The π–π dispersion coefficient between [3]dendralene and cyclopentadienethione

[3]Dendralene, C₆H₈, is the planar all-trans zigzag CH₂–CH–C(CH₂)–CH–CH₂, numbered 1 to 5 in that order, with C6 on C3. Its chain bonds lie in the yz plane at ±30° to +y, with the even atoms towards +z, and all its angles are 120°. Its bonds, and their symmetric copies, are C1–C2 = 1.35, C2–C3 = 1.50, C3–C6 = 1.36 and C–H = 1.09 Å. It is described by 6 π electrons (38 more are frozen) in 6 orbitals: π₁² π₂² π₃² of Hartree–Fock (RHF) in cc-pVDZ, and the 3 virtual π combinations closest to the STO-3G space.

Cyclopentadienethione, C₅H₄S, is the planar ring C(S)–CH–CH–CH–CH, numbered 1 to 5 in that order, with S6 on C1. The ring atoms lie on a circle in the yz plane, with z pointing from its centre to C1 and numbers increasing from +z towards +y, and outside bonds are radial. Its bonds, and their symmetric copies, are C1–C2 = 1.48, C2–C3 = 1.36, C3–C4 = 1.48, C1–S6 = 1.63 and C–H = 1.09 Å. It is described by 6 π electrons (44 more are frozen) in 6 orbitals: π₁² π₂² π₃² of Hartree–Fock (RHF) in cc-pVDZ, and the 3 virtual π combinations closest to the STO-3G space.

Each is in the lowest totally symmetric singlet state of its Coulomb Hamiltonian, whose rounded integrals define a finite-basis problem. Let s and ω be the squared transition dipoles along an axis i and the excitation energies of [3]dendralene, s′ and ω′ those of cyclopentadienethione along j, and X_ij = Σss′/(ω + ω′). Bound the dispersion energy −C₆/R⁶ in atomic units from moments of the two spectra. Bounds are rounded outwards. Widths are taken from the printed bounds; other table entries, intermediate steps and diagnostics use unrounded values.

As exceptions, the intervals for C₆, the geometric mean and Tang's rule come from other printed intervals. So does any percentage after “at least”, which is rounded down.

In each energy, 1/(ω + ω′) has derivatives of alternating sign. So Gauss's rule from k Lanczos steps (a₁ is the mean ω, b₁ its spread) bounds X from below, and Radau's, with one more line at the gap Δ, from above. The ground states and gaps come from untimed diagonalizations, and are then verified. Each row gives a spectrum's main excitation, its moments, and both rules as strengths at energies (π orbitals give no dipole along x):
spectrum | largest part | Δ | Σs | a₁ | b₁ | Radau, k = 1 | a₂ | Gauss, k = 2
[3]dendralene, y | 45% π₂ → π₄ | 0.315 | 4.079 | 0.4228 | 0.0472 | 0.657 at 0.3150, 3.422 at 0.4435 | 0.7881 | 4.014 at 0.4168, 0.065 at 0.7941
[3]dendralene, z | 29% π₃ → π₆ | 0.332 | 2.985 | 0.5023 | 0.0871 | 0.618 at 0.3320, 2.366 at 0.5468 | 0.5597 | 1.959 at 0.4393, 1.025 at 0.6227
cyclopentadienethione, z | 68% π₂ → π₄ | 0.285 | 7.320 | 0.3816 | 0.106 | 3.991 at 0.2850, 3.329 at 0.4975 | 0.5683 | 6.081 at 0.3339, 1.239 at 0.6161
cyclopentadienethione, y | 72% π₃ → π₅ | 0.182 | 1.641 | 0.4934 | 0.0751 | 0.090 at 0.1820, 1.551 at 0.5116 | 0.6738 | 1.451 at 0.4663, 0.190 at 0.7010

The gaps alone give X_yz ≤ 4.079×7.320/(0.315 + 0.285) ≈ 49.8, and the means give X_yz ≥ 4.079×7.320/(0.4228 + 0.3816) ≈ 37.1. The two-line Radau spectra give X_yz ≤ 0.657×3.991/0.6000 + 0.657×3.329/0.8125 + 3.422×3.991/0.7285 + 3.422×3.329/0.9410 ≈ 38.0, and the Gauss ones X_yz ≥ 4.014×6.081/0.7507 + 4.014×1.239/1.0329 + 0.065×6.081/1.1280 + 0.065×1.239/1.4102 ≈ 37.7. Averaged over orientations, C₆ = ⅔(X_yz + X_yy + X_zz + X_zy).
k | Lanczos ms | X_yz | X_yy | X_zz | X_zy | C₆ | width/middle
1 | 0.8 | [37.11, 37.92] | [7.308, 7.405] | [24.71, 25.38] | [4.919, 5.007] | [49.3, 50.5] | 2.4%
2 | 1 | [37.742, 37.776] | [7.3638, 7.3708] | [25.251, 25.286] | [4.9804, 4.9861] | [50.224, 50.280] | 0.11%
3 | 2 | [37.7654, 37.7675] | [7.36813, 7.36897] | [25.2782, 25.2802] | [4.98446, 4.98497] | [50.2641, 50.2678] | 0.0074%

From k = 2, taking only [3]dendralene to k = 3 closes 34% of the unrounded width, and taking only cyclopentadienethione there closes 60%.

At a fixed orientation, the pair of axes along the separation (listed first) counts four times and each transverse pair once. For example:
axes of [3]dendralene | parallel axes of cyclopentadienethione | C₆ | k = 3
x, y, z | x, y, z | X_yy + X_zz | [32.6463, 32.6492]
x, y, z | x, z, y | X_yz + X_zy | [42.7498, 42.7525]
x, y, z | z, x, y | X_zy | [4.98446, 4.98497]
x, y, z | y, x, z | X_zz | [25.2782, 25.2802]
z, x, y | x, y, z | X_yz | [37.7654, 37.7675]
z, x, y | x, z, y | X_yy | [7.36813, 7.36897]
z, x, y | z, x, y | X_yy + 4X_zz | [108.480, 108.490]

With up to 14 steps, the like pairs' coefficients are C in [36.920, 36.921] ([3]dendralene) and C′ in [68.907, 68.908] (cyclopentadienethione). Their geometric mean, [50.438, 50.440], is an upper bound by Cauchy–Schwarz, and is at least 0.33% too high. With the mean polarizabilities α in [10.569, 10.570] and α′ in [15.838, 15.839], Tang's rule 2CC′/(Cα′/α + C′α/α′) gives [50.223, 50.226], at least 0.075% too low.